Bounds on the spin states of a ligand-bridged chain of ions of spin 1, 1/2 and 1

The cluster has seven orbitals and nine electrons, with model parameters in eV:
- ions A and C: orbitals d₁ and d₂ at ε = −12; U = 8, J = 1
- ligands L and M: orbital p at ε = −4; U = 4
- ion B: orbital d₁ at ε = −6; U = 8
Each atom has Σ εᵢnᵢ + U Σ nᵢ↑nᵢ↓, plus Kanamori's (U − 5J/2)nᵢnⱼ − 2J Sᵢ·Sⱼ + J(c†ᵢ↑c†ᵢ↓cⱼ↓cⱼ↑ + h.c.) for each pair of its orbitals. The hopping −t Σσ (c†ᵢσ cⱼσ + h.c.) has t = 1 for A(d₁)–L(p), B(d₁)–L(p), B(d₁)–M(p) and C(d₁)–M(p).

E(S) is this finite model's lowest energy with total spin S, measured from −52 eV, the rounded minimum without hopping. Which spin is lowest, and how much of the Hilbert space does a proof need?

Bounds are rounded outwards (lower ones down, upper ones up, after a tiny safety margin that can shift even round values). Differences and percentages come from the printed numbers.

Write n(s) for an atom with n electrons and spin s. The atomic multiplets used below are
- A and C: 1(1/2) at −12; 2(1) at −19; 2(0) at −17; 3(1/2) at −17
- L and M: 0(0) at 0; 1(1/2) at −4; 2(0) at −4
- B: 0(0) at 0; 1(1/2) at −6; 2(0) at −4

Sort the states of spin S into classes by the multiplet on each atom, merging classes that differ by a symmetry of the bond pattern. If a state's parts have lengths xₖ, then ⟨H⟩ ≥ Σ fₖxₖ² − 2Σ τₖₗxₖxₗ, where fₖ is class k's atomic energy and τₖₗ, for l < k, is the norm of the hopping between two classes. So this comparison matrix's lowest eigenvalue bounds E(S) from below. H also conserves the parity of the electron count in each of {A(d₁), L(p), B(d₁), M(p), C(d₁)}, A(d₂) and C(d₂), so each parity sector can have its own matrix, and E(S) is at least the least of their bounds. Numerically a lowest state lies in (odd, odd, odd) for S = 1/2, 3/2 and 5/2. There the matrix has 28 classes for S = 1/2, 22 classes for S = 3/2 and six classes for S = 5/2, of which the table lists the main ones.

class | A L B M C | f | τ to earlier rows, S = 1/2 | τ to earlier rows, S = 3/2 | τ to earlier rows, S = 5/2 | x² at the bound, S = 3/2 | true weight
1 | 2(1) 2(0) 1(1/2) 2(0) 2(1) | 0 | – | – | – | 0.469 | 0.553
2 | 2(1) 2(0) 1(1/2) 2(0) 2(0) | 2 | – | – | no such state | 0.033 | 0.0008
3 | 2(1) 2(0) 2(0) 1(1/2) 2(1) | 2 | 1.41 to 1 | 1.41 to 1 | 1.41 to 1 | 0.133 | 0.153
4 | 3(1/2) 1(1/2) 1(1/2) 2(0) 2(1) | 2 | 1.41 to 1, 1.00 to 2 | 1.41 to 1, 1.00 to 2 | 1.41 to 1 | 0.247 | 0.208
5 | 3(1/2) 2(0) 1(1/2) 1(1/2) 2(1) | 2 | – | – | – | 0.011 | 0.008
6 | 2(1) 1(1/2) 2(0) 2(0) 2(0) | 4 | 1.00 to 2 | 1.00 to 2 | no such state | 0.004 | 0.00006
7 | 2(1) 2(0) 2(0) 1(1/2) 2(0) | 4 | 1.00 to 2 | 1.00 to 2 | no such state | 0.003 | 0.0007
8 | 3(1/2) 1(1/2) 1(1/2) 1(1/2) 3(1/2) | 4 | 1.41 to 4 | 1.41 to 4 | 1.41 to 4 | 0.026 | 0.019
9 | 3(1/2) 1(1/2) 1(1/2) 2(0) 2(0) | 4 | 1.00 to 2, 1.41 to 8 | 1.00 to 2, 1.00 to 8 | no such state | 0.004 | 0.0001
10 | 3(1/2) 1(1/2) 2(0) 1(1/2) 2(1) | 4 | 1.00 to 3, 1.00 to 4, 1.00 to 5, 1.00 to 6 | 1.00 to 3, 1.00 to 4, 1.00 to 5, 1.00 to 6 | 1.00 to 3, 1.00 to 4, 1.00 to 5 | 0.038 | 0.033
11 | 3(1/2) 0(0) 2(0) 2(0) 2(1) | 8 | 1.22 to 3, 1.41 to 4, 0.707 to 7 | 1.22 to 3, 1.41 to 4, 0.707 to 7 | no such state | 0.016 | 0.013
12 | 3(1/2) 2(0) 0(0) 2(0) 2(1) | 8 | 1.41 to 4, 1.41 to 5 | 1.41 to 4, 1.41 to 5 | no such state | 0.008 | 0.005
13 | 2(1) 2(0) 2(0) 2(0) 1(1/2) | 9 | 1.22 to 3, 0.707 to 7 | 1.22 to 3, 0.707 to 7 | no such state | 0.002 | 0.002
14 | 3(1/2) 1(1/2) 2(0) 0(0) 3(1/2) | 10 | 1.73 to 8, 1.22 to 10, 1.00 to 11 | 1.73 to 8, 1.22 to 10, 1.00 to 11 | no such state | 0.003 | 0.002
the rest | … | … | … | … | … | 0.003 | 0.002

With their entries unrounded, the whole matrices' lowest eigenvalues are at least −1.803, −1.780 and −1.415. Next, keep all states below a cut in f. Alone they give an upper bound. Keeping their coupling to the rest, whose own block is replaced by floors from its comparison matrix, gives a lower bound. For S = 3/2 the cuts keep 2, 34, 88, 150 and 208 of 224 states. The last row is a verified diagonalization, and the others took 1.4 s in all.

method | E(1/2) | E(3/2) | E(5/2)
classes by charge alone | ≥ −2.348 | ≥ −2.080 | ≥ −1.415
classes by multiplet | ≥ −1.958 | ≥ −1.904 | ≥ −1.415
classes by multiplet and parity | ≥ −1.803 | ≥ −1.780 | ≥ −1.415
cut at 1 eV | [−1.803, 0.001] | [−1.780, 0.001] | [−1.415, 0.001]
cut at 3 eV | [−1.803, −1.236] | [−1.780, −1.236] | [−1.415, −1.236]
cut at 6 eV | [−1.727, −1.414] | [−1.709, −1.414] | [−1.415, −1.414]
cut at 10 eV | [−1.569, −1.538] | [−1.604, −1.566] | [−1.415, −1.414]
cut at 16 eV | [−1.567, −1.566] | [−1.604, −1.603] | [−1.415, −1.414]
all states | [−1.5670, −1.5669] | [−1.6032, −1.6031] | [−1.4143, −1.4142]

For S = 3/2 the multiplet bound in the sector shown misses the last row's upper end by 0.1769 eV, or 11% of |E(3/2)|, which measures the gain from hopping. Making the true state's couplings between classes all negative changes nothing, so the slack comes from its parts not attaining the norms and floors. The ground state is a quartet, and the doublet is 36.1 to 36.3 meV higher. Given its upper bound, the rows down to the cut at 10 eV already exclude the other spins shown. Comparing the bounds by multiplet and parity with each other would wrongly favour S = 1/2.

With every hopping scaled, the bound by multiplet and parity and a numerical eigenvector give these brackets.

factor | E(1/2) | E(3/2) | E(5/2) | width/|E(3/2)|
0.25 | [−0.1238, −0.1218] | [−0.1237, −0.1221] | [−0.12051, −0.12050] | 1.3%
0.5 | [−0.483, −0.457] | [−0.483, −0.461] | [−0.44091, −0.44090] | 4.8%
1.5 | [−3.686, −3.057] | [−3.576, −3.153] | [−2.58666, −2.58665] | 13%
2 | [−5.860, −4.801] | [−5.611, −4.954] | [−3.84162, −3.84161] | 13%